A particle in a convex hexagon

The vertices are A(0, 0), B(1, 0), C(7, 1), D(6, 4), E(3, 4) and F(0, 3). Bound the lowest eigenvalue λ of the continuum −∇² with hard walls.

Bounds are rounded outwards (lower ones down, upper ones up), and mean energies are rounded up. Gaps and errors come from the printed bounds.

Each side has a linear function d that vanishes on it, and a point's distance from it is d/|∇d|.

side | function | length | value at (3, 2) | length/distance
AB | d₁ = y | 1 | 2 | 1/2
BC | d₂ = 6y + 1 − x | √37 | 10 | 37/10
CD | d₃ = 22 − 3x − y | √10 | 11 | 10/11
DE | d₄ = 4 − y | 3 | 2 | 3/2
EF | d₅ = x + 9 − 3y | √10 | 6 | 5/3
FA | d₆ = x | 3 | 3 | 1

The area is S = 22, the perimeter P = 19.407, and the last column adds up to Q = 9.2758. As d₂ + 3d₄ + d₅ = 22, the inradius is R ≤ 22/(√37 + 3 + √10) ≤ 1.797. With j = 2.4048255… the first zero of J₀, the classical inequalities for convex regions give:

name | inequality | bound
Hersch | λ ≥ (π/2R)² | 0.7640
Makai | λ ≥ (πP/4S)² | 0.4800
Faber–Krahn | λ ≥ πj²/S | 0.8258
Pólya–Szegő | λ ≤ j²Q/2S | 1.220
Pólya | λ ≤ (πP/2S)² | 1.921

Next, |∇ψ|² = (1/10)(∂xψ − 3∂yψ)² + (1/10)(3∂xψ + ∂yψ)². The longest chords in these directions are (22/19)×(1, −3) (between E and (79/19, 10/19)) and (11/5)×(3, 1) (between A and (33/5, 11/5)). On a chord t×v, the squared derivative along v costs at least π²/t², so λ ≥ π²(361/4840 + 5/242) ≥ 0.9400.

Barta's bound is the infimum of −∇²φ/φ for a positive φ. With φ = d₂ d₃^0.9 d₄^0.5 d₅^0.5 d₆^0.9 that ratio is

0.9/d₃² + 0.25/d₄² + 2.5/d₅² + 0.09/d₆² + 5.4/(d₂d₃) + 6/(d₂d₄) + 19/(d₂d₅) + 1.8/(d₂d₆) − 0.9/(d₃d₄) + 4.86/(d₃d₆) − 1.5/(d₄d₅) − 0.9/(d₅d₆).

Exact Bernstein coefficients on 18 triangles show it to be at least 0.774. At (3.2, 2.4), where d = (2.4, 12.2, 10, 1.6, 5, 3.2), it is 0.7765. This bound is below Faber–Krahn's.

Crouzeix–Raviart elements prove λ₂ ≥ 1.79, so Temple's bound is mean − variance/(1.79 − mean). The trial states are d₁d₂d₃d₄d₅d₆ times a polynomial. The mean energy and variance below belong to the polynomial that is best for Temple, and Rayleigh's upper bound has its own.

degree | terms | mean | variance | Temple | Rayleigh | gap/Rayleigh | time
0 | 1 | 1.151 | 0.895 | no bound | 1.151 | – | 5 ms
1 | 3 | 1.161 | 0.878 | no bound | 1.135 | – | 6 ms
2 | 6 | 1.1352 | 0.7065 | 0.056 | 1.084 | 95% | 7 ms
4 | 15 | 1.217 | 0.422 | 0.480 | 1.070 | 55% | 10 ms
6 | 28 | 1.246 | 0.3164 | 0.664 | 1.066 | 38% | 20 ms
8 | 45 | 1.241 | 0.277 | 0.736 | 1.0639 | 31% | 40 ms

Lehmann–Goerisch with 746 quintic finite-element functions gives 1.062126 ≤ λ ≤ 1.062127. Measured from the latter, Temple's error at degree 8 is about 180 times Rayleigh's. At B, with 170.5°, ψ grows as r^1.06, but these polynomials as r².